Which solvable potential comes closest to the Hellmann pseudopotential?

In the continuum in three dimensions, H = −½∇² + V(r) in atomic units, with V(r) = −1/r + 5e^(−2r)/r. With n radial nodes, bound the levels (n = 0, ℓ = 0), (n = 0, ℓ = 1), (n = 1, ℓ = 1) and (n = 2, ℓ = 0) by pointwise comparison with solvable potentials. Errors, in brackets, are relative to the binding energy.

Bounds are rounded outwards (lower ones down, upper ones up). Errors and the gap come from the printed numbers.

Let U be V plus the centrifugal term. If U − W ≥ c everywhere, min–max puts each level above c plus W's level, and U − W ≤ c puts it below. Each c is proved in interval arithmetic, for rounded parameters. Only some of the forms tried are listed. On each side the last is the best, leaving aside any that barely improves on a simpler one. Errors are measured from the middle of the node count's interval.

For n = 0, ℓ = 0, U = −1/r + 5e^(−2r)/r, and a validated node count gives −0.2188 < E < −0.2187.
- The Coulomb form, W = ½[s(s − 1)/r² − b/r], has the level ½[−b²/(2n + 2s)²]. With s = 1 and b = 1.01: W = −0.505/r and U − W ≥ −0.202, tightest at r ≈ 2.0. Adding ½[−(1.01/2)²] ≈ −0.1275 gives E ≥ −0.330 (51%).
- The Morse form, W = ½[α²b²(e^(−2α(r − s)) − 2e^(−α(r − s)))], has the level ½[−α²(b − n − ½)²] if b > n + ½, on the whole line, which only lowers it. With α = 0.98, s = 1.56 and b = 0.809: W = 0.3142817762[e^(−1.96(r − 1.56)) − 2e^(−0.98(r − 1.56))] and U − W ≥ −0.1976, tightest at r ≈ 1.2 and 3.5. Adding ½[−(0.98·0.309)²] ≈ −0.0458 gives E ≥ −0.244 (12%).
- From below, the search found no gain from moving s away from 1 in the Coulomb form.
- Kratzer, with s = 2.24 and b = 3.65: W = 1.3888/r² − 1.825/r and U − W ≤ 0.1249, tightest at r ≈ 3.1. Adding ½[−(3.65/4.48)²] ≈ −0.33189 gives E ≤ −0.206 (5.8%).
- The Eckart form, W = ½[s(s − 1)α²/sinh²(αr) − bα coth(αr)], has the level ½[−b²/(2n + 2s)² − α²(n + s)²] if b > 2α(n + s)². With α = 0.086, s = 2.27 and b = 3.83: W = 0.0106609642/sinh²(0.086r) − 0.16469 coth(0.086r) and U − W ≤ 0.1666, tightest at r ≈ 3.0. Adding ½[−(3.83/4.54)² − 0.19522²] ≈ −0.3749 gives E ≤ −0.208 (4.9%).
The gap is 16%. This is how far the two best curves lie from U:
r | 1.1 | 1.9 | 3.2 | 5 | 7.3
probability inside r | 2% | 15% | 50% | 85% | 98%
Morse, below | 0.0045 | 0.0192 | 0.0011 | 0.0189 | 0.0629
Eckart, above | 0.0137 | 0.0130 | 0.0003 | 0.0145 | 0.0314

For n = 0, ℓ = 1, U = −1/r + 5e^(−2r)/r + 1/r², and a validated node count gives −0.11563 < E < −0.11562.
- Morse, with α = 0.61, s = 2.64 and b = 0.813: W = 0.12297328245[e^(−1.22(r − 2.64)) − 2e^(−0.61(r − 2.64))] and U − W ≥ −0.1096, tightest at r ≈ 2.1 and 5.6. Adding ½[−(0.61·0.313)²] ≈ −0.0182 gives E ≥ −0.128 (11%).
- Coulomb, with s = 2 and b = 1.97: W = 1/r² − 0.985/r and U − W ≥ −0.00334, tightest at r ≈ 4.0. Adding ½[−(1.97/4)²] ≈ −0.12128 gives E ≥ −0.1247 (7.8%).
- The Pöschl–Teller form, W = ½[α²s(s − 1)/sinh²(αr) − α²b(b + 1) sech²(αr)], has the level ½[−α²(b − s − 2n)²] if b > s + 2n. With α = 0.27, s = 1.7 and b = 2.51: W = 0.0433755/sinh²(0.27r) − 0.321128145 sech²(0.27r) and U − W ≥ −0.09969, tightest at r ≈ 2.3 and 6.1. Adding ½[−(0.27·0.81)²] ≈ −0.023915 gives E ≥ −0.1237 (7.0%).
- The pseudoharmonic form, W = ½[s(s − 1)/r² + b²r²], has the level ½[b(4n + 2s + 1)]. With s = 2.33 and b = 0.0585: W = 1.54945/r² + 0.001711125r² and U − W ≤ −0.2379, tightest at r ≈ 7.0. Adding ½[0.0585·5.66] ≈ 0.1656 gives E ≤ −0.072 (38%).
- Pöschl–Teller, with α = 0.16, s = 2.34 and b = 4.95: W = 0.04013568/sinh²(0.16r) − 0.376992 sech²(0.16r) and U − W ≤ 0.0004, tightest at r ≈ 5.2 and ∞. Adding ½[−(0.16·2.61)²] ≈ −0.0872 gives E ≤ −0.086 (26%).
- Kratzer, with s = 2.65 and b = 2.99: W = 2.18625/r² − 1.495/r and U − W ≤ 0.05172, tightest at r ≈ 4.8. Adding ½[−(2.99/5.3)²] ≈ −0.15913 gives E ≤ −0.1074 (7.1%).

For n = 1, ℓ = 1, U = −1/r + 5e^(−2r)/r + 1/r², and a validated node count gives −0.05246 < E < −0.05245.
- Morse, with α = 0.33, s = 3.06 and b = 1.83: W = 0.182347605[e^(−0.66(r − 3.06)) − 2e^(−0.33(r − 3.06))] and U − W ≥ −0.05783, tightest at r ≈ 2.2 and 12. Adding ½[−(0.33·0.33)²] ≈ −0.00593 gives E ≥ −0.0638 (22%).
- Pöschl–Teller, with α = 0.15, s = 1.33 and b = 4.13: W = 0.004937625/sinh²(0.15r) − 0.238352625 sech²(0.15r) and U − W ≥ −0.05292, tightest at r ≈ 2.4 and 13. Adding ½[−(0.15·0.8)²] ≈ −0.00720 gives E ≥ −0.0602 (15%).
- Coulomb, with s = 2 and b = 2: W = 1/r² − 1/r and U − W ≥ 0, tightest at r = ∞. Adding ½[−(2/6)²] ≈ −0.05556 gives E ≥ −0.0556 (6.0%).
- Pseudoharmonic, with s = 2.32 and b = 0.00981: W = 1.5312/r² + 0.00004811805r² and U − W ≤ −0.06983, tightest at r ≈ 22. Adding ½[0.00981·9.64] ≈ 0.04728 gives E ≤ −0.0225 (57%).
- Pöschl–Teller, with α = 0.05, s = 2.33 and b = 9.05: W = 0.003873625/sinh²(0.05r) − 0.113690625 sech²(0.05r) and U − W ≤ 0.00006, tightest at r ≈ 16 and ∞. Adding ½[−(0.05·4.72)²] ≈ −0.02785 gives E ≤ −0.0277 (47%).
- Kratzer, with s = 2.57 and b = 2.38: W = 2.01745/r² − 1.19/r and U − W ≤ 0.00888, tightest at r ≈ 0.55 and 11. Adding ½[−(2.38/7.14)²] ≈ −0.05556 gives E ≤ −0.0466 (11%).

For n = 2, ℓ = 0, U = −1/r + 5e^(−2r)/r, and a validated node count gives −0.04070 < E < −0.04069.
- Pöschl–Teller, with α = 0.16, s = 0.99 and b = 5.61: W = −0.00012672/sinh²(0.16r) − 0.47465088 sech²(0.16r) and U − W ≥ −0.05139, tightest at r ≈ 1.6 and 15. Adding ½[−(0.16·0.62)²] ≈ −0.00492 gives E ≥ −0.0564 (39%).
- Coulomb, with s = 1 and b = 2: W = −1/r and U − W ≥ 0, tightest at r = ∞. Adding ½[−(2/6)²] ≈ −0.05556 gives E ≥ −0.0556 (37%).
- Pseudoharmonic, with s = 1.65 and b = 0.00465: W = 0.53625/r² + 0.00001081125r² and U − W ≤ −0.0422, tightest at r ≈ 36. Adding ½[0.00465·12.3] ≈ 0.02860 gives E ≤ −0.0136 (67%).
- Pöschl–Teller, with α = 0.031, s = 1.65 and b = 11.7: W = 0.00051533625/sinh²(0.031r) − 0.071397495 sech²(0.031r) and U − W ≤ 0.00055, tightest at r ≈ 25 and ∞. Adding ½[−(0.031·6.05)²] ≈ −0.01759 gives E ≤ −0.0170 (58%).
- Kratzer, with s = 1.99 and b = 2.25: W = 0.98505/r² − 1.125/r and U − W ≤ 0.00397, tightest at r ≈ 16. Adding ½[−(2.25/7.98)²] ≈ −0.03975 gives E ≤ −0.0357 (12%).

By these comparisons, the step from (n = 1, ℓ = 1) up to (n = 2, ℓ = 0) is between −0.009 and 0.020, which leaves their order open.